Three proposed lower bounds for Re⁵⁰⁺

In atomic units and in the continuum, 25 electrons around a fixed charge 75 have H = Σ (pᵢ²/2 − 75/rᵢ) + Σ 1/rᵢⱼ, with 300 pairs. E is the lowest energy.
Test these claims.
(a) Bazley's projection gives a pair a repulsion of at least 240/7, from ⟨r₁₂⟩ = 7/240. With 300 pairs added to the bare shells, E ≥ −(5625/2)·(2 + 8/4 + 15/9) + 300·240/7.
(b) Two electrons in the bare 1s orbital repel by at least 240/7, from ⟨r₁₂⟩ = 7/240. Adding that to the bare shells, E ≥ −(5625/2)·(2 + 8/4 + 15/9) + 240/7.
(c) 1/rᵢⱼ ≥ 1/(rᵢ + rⱼ) ≥ (1/rᵢ + 1/rⱼ)/4 reduces the nuclear charge by 24/4, and filling shells gives E ≥ −69²·(2 + 8/4 + 15/9)/2.

Final and intermediate bounds are rounded outwards (lower ones down, upper ones up) unless marked otherwise. Gaps come from the printed bounds.

1. A trial state. For this bound, take the filling 1s² 2p⁶ 2s² 3d¹⁰ 3s² 3p³, which needn't be the atom's own. Average over determinants and drop exchange. By Newton's theorem each pair repels by at most ⟨1/r⟩ of its later member, so each subshell sees a point charge Z* and can be hydrogenic. Within a nodeless one there is a further factor 1 − C(4n, 2n)/16ⁿ, at most 5/8 for 1s, 0.73 for 2p and 0.78 for 3d. Some combination of hydrogenic 2p and 3p is orthogonal to the 2p already chosen, and serves as 3p with energy at most −Z*²/18; likewise for 2s and 3s.
1s²: Z* = 75 − 5/16 = 74.6875, energy −2·74.6875²/2 ≤ −5578
2p⁶: Z* = 75 − 2 − 2.5·0.73 = 71.175, energy −6·71.175²/8 ≤ −3799
2s²: Z* = 75 − 8 − 0.5 = 66.5, energy −2·66.5²/8 ≤ −1105
3d¹⁰: Z* = 75 − 10 − 4.5·0.78 = 61.49, energy −10·61.49²/18 ≤ −2100
3s²: Z* = 75 − 20 − 0.5 = 54.5, energy −2·54.5²/18 ≤ −330
3p³: Z* = 75 − 22 − 1 = 52, energy −3·52²/18 ≤ −450
The sum gives E ≤ −13362.

2. A bound that holds. Without repulsion the levels −5625/(2n²) fill as 2, 8, 15, so E ≥ −(5625/2)·(2 + 8/4 + 15/9) = −31875/2 ≥ −15938.

3. The claims.
(a) comes to −5652 (rounded down), and is false: the trial state lies at least 7710 below it. The projection only counts pairs with both electrons in 1s, and at most one of the 300 is there.
(b) comes to −15904 (rounded down), and is sound. Bazley's projection gives Σ 1/rᵢⱼ ≥ (240/7)n↑n↓ for the 1s occupations, and avoiding it by a move to n = 3 costs 2500.
(c) comes to about −13489, which the bounds here don't decide, though a numerical estimate of E, −13754 (uncertified), is below it. The argument fails. The second inequality is reversed: at the radii 1/75 and 9/75 its sides are 7.50 and 20.8.

Result: −15904 ≤ E ≤ −13362. Relative to the trial state's total binding, 13362, the gaps are 19.3% (no repulsion) and 19.0% (claim (b)).